When does the finite-range well 1 − ln r first bind in the s wave? Pointwise and averaged bounds

Take H = −∇² − g v(r) (ħ = 1, mass ½) in the continuum in three dimensions, with v(r) = 1 − ln r for r < 1 and v = 0 beyond. Bound states with ℓ = 0 appear at g = g₁, g₂, …. Write the radial function at zero energy as f, and bound g₁ by iterating from f₀ = 1 − r/2. Compare the start 1 − r²/3, and the case of ℓ = 1.

Bounds are rounded outwards (lower ones down, upper ones up), and Temple's parameter ρ is rounded down. Errors and gaps come from the printed numbers.

Let h = Gf be the bounded solution of −h″ − 2h′/r = v f on r ≤ 1 with h′(1) = −h(1), which joins on to the radial function 1/r outside. G has a positive kernel and eigenvalues 1/gⱼ, so g₁ lies between the extremes of f/Gf for any positive f (Collatz–Wielandt). Put fₙ₊₁ = Gfₙ.

v f₀ = 1 − ln(r) − r/2 + r ln(r)/2
f₁ = 19/36 − 11r²/36 + r² ln(r)/6 + 19r³/288 − r³ ln(r)/24
f₀/f₁ has an interior minimum just above 1.724 at r ≈ 0.60, and has its maximum 1/(19/36) = 36/19 ≈ 1.8947 at r = 0.
v f₁ = 19/36 − 19 ln(r)/36 − 11r²/36 + 17r² ln(r)/36 − r² ln²(r)/6 + 19r³/288 − 31r³ ln(r)/288 + r³ ln²(r)/24
f₂ = 1363/4500 − 209r²/1296 + 19r² ln(r)/216 + 32r⁴/1125 − 7r⁴ ln(r)/225 + r⁴ ln²(r)/120 − 4919r⁵/1296000 + 199r⁵ ln(r)/43200 − r⁵ ln²(r)/720
f₁/f₂ has an interior minimum just above 1.7332 at r ≈ 0.83, and has its maximum (19/36)/(1363/4500) = 2375/1363 ≈ 1.7425 at r = 0.

G is symmetric, so aᵢ₊ⱼ = ∫₀¹ r² v fᵢ fⱼ dr depends only on i + j, and each aₖ/aₖ₊₁ is a Rayleigh quotient above g₁.
a₀ = 1/3 + 1/9 − 1/4 − 1/16 + 1/20 + 1/100 = 691/3600 ≈ 0.1919444
a₁ ≈ 0.11066817, a₀/a₁ = 42662340/24597551 ≈ 1.734414
a₂ ≈ 0.063812737, a₁/a₂ ≈ 1.734265
a₃ ≈ 0.036795560, a₂/a₃ ≈ 1.734251
a₄ ≈ 0.021216994, a₃/a₄ ≈ 1.734249

Temple's inequality needs a number ρ ≤ g₂. Here Tr G = ∫₀¹ r v dr = 3/4 = 0.75, so g₁ ≤ a₁/a₂ ≤ 1.735 gives g₂ ≥ 1/(3/4 − 1/1.735) ≥ 5.75. With ρ = 5.75, g₁ ≥ (ρaₖ₊₁ − aₖ)/(ρaₖ₊₂ − aₖ₊₁) if the numerator is positive, and k = 0 gives about 0.4443976/0.2562551. The row for fₙ gives the extremes of fₙ₋₁/fₙ, and then Temple's lower and Rayleigh's upper bound from the unrounded moments up to a₂ₙ, each pair with its relative gap.

iterate | least ratio | greatest | gap/g₁ | Temple | Rayleigh | gap/g₁
f₁ | 1.724 | 1.90 | 10% | 1.734200 | 1.734265 | 0.0037%
f₂ | 1.7332 | 1.7425 | 0.54% | 1.73424879 | 1.73424947 | 0.000039%

A validated node count gives 1.734249233 < g₁ < 1.734249234, and g₂ ≈ 12.43. Measured from the middle of that interval, the last step divided the least ratio's error by 9.8 and Rayleigh's by 67. Knowing g₂ ≥ 12.4 would raise Temple's bound at f₂ to 1.734249210, and cut its error from 0.000026% to 1.4×10⁻⁶%.

Starting instead from f₀ = 1 − r²/3:
v f₀ = 1 − ln(r) − r²/3 + r² ln(r)/3
f₁ = 31/48 − 11r²/36 + r² ln(r)/6 + 29r⁴/1200 − r⁴ ln(r)/60
f₀/f₁ has its minimum 1/(31/48) = 48/31 ≈ 1.5484 at r = 0, and has its maximum (2/3)/(82/225) = 75/41 ≈ 1.8293 at r = 1.
v f₁ = 31/48 − 31 ln(r)/48 − 11r²/36 + 17r² ln(r)/36 − r² ln²(r)/6 + 29r⁴/1200 − 49r⁴ ln(r)/1200 + r⁴ ln²(r)/60
f₂ = 6133/16200 − 341r²/1728 + 31r² ln(r)/288 + 32r⁴/1125 − 7r⁴ ln(r)/225 + r⁴ ln²(r)/120 − 8299r⁶/8890560 + 1289r⁶ ln(r)/1058400 − r⁶ ln²(r)/2520
f₁/f₂ has its minimum (31/48)/(6133/16200) = 20925/12266 ≈ 1.7059 at r = 0, and has its maximum (82/225)/(241658/1157625) = 210945/120829 ≈ 1.7458 at r = 1.
a₀ = 1/3 + 1/9 − 2/15 − 2/75 + 1/63 + 1/441 = 1112/3675 ≈ 0.3025850
a₁ ≈ 0.17409486, a₀/a₁ = 10639755/6121673 ≈ 1.738047
a₂ ≈ 0.10035605, a₁/a₂ ≈ 1.734772
So a₁/a₂ gives g₁ ≤ 1.73478, an error of 0.031% instead of 0.00091%, and f₁/f₂ lies between 1.705 and 1.746, a gap of 2.4% instead of 0.54%.

For ℓ = 1, the radial function is r f, −h″ − 4h′/r = v f with h′(1) = −3h(1), and aᵢ₊ⱼ = ∫₀¹ r⁴ v fᵢ fⱼ dr. From f₀ = 1 − 3r/4:
v f₀ = 1 − ln(r) − 3r/4 + 3r ln(r)/4
f₁ = 5/36 − 17r²/100 + r² ln(r)/10 + r³/16 − r³ ln(r)/24
f₀/f₁ has an interior minimum just above 6.68 at r ≈ 0.27, and has its maximum (1/4)/(113/3600) = 900/113 ≈ 7.9646 at r = 1.
v f₁ = 5/36 − 5 ln(r)/36 − 17r²/100 + 27r² ln(r)/100 − r² ln²(r)/10 + r³/16 − 5r³ ln(r)/48 + r³ ln²(r)/24
f₂ = 59/3000 − 17r²/720 + r² ln(r)/72 + 1469r⁴/137200 − 61r⁴ ln(r)/4900 + r⁴ ln²(r)/280 − 1979r⁵/768000 + 21r⁵ ln(r)/6400 − r⁵ ln²(r)/960
f₁/f₂ has an interior minimum just above 7.06 at r ≈ 0.036, and has its maximum (113/3600)/(661573/158054400) = 4961152/661573 ≈ 7.4990 at r = 1.
a₀ = 1/5 + 1/25 − 1/4 − 1/24 + 9/112 + 9/784 = 1181/29400 ≈ 0.04017007
a₁ ≈ 0.0054385174, a₀/a₁ ≈ 7.386217
a₂ ≈ 0.00073841155, a₁/a₂ ≈ 7.365158
a₃ ≈ 0.00010033816, a₂/a₃ ≈ 7.359230
a₄ ≈ 0.000013637556, a₃/a₄ ≈ 7.357488
Tr G² = 1/48 ≈ 0.020833 and g₁ ≤ a₁/a₂ ≤ 7.366 allow ρ = 20.4. Temple's quotient at f₂ is about 0.001308487/0.0001778680, so the moments give 7.35650 ≤ g₁ ≤ 7.35749, while f₁/f₂ lies between 7.06 and 7.50. These gaps are 0.013% and 6.0% of the node count's g₁ ≈ 7.357.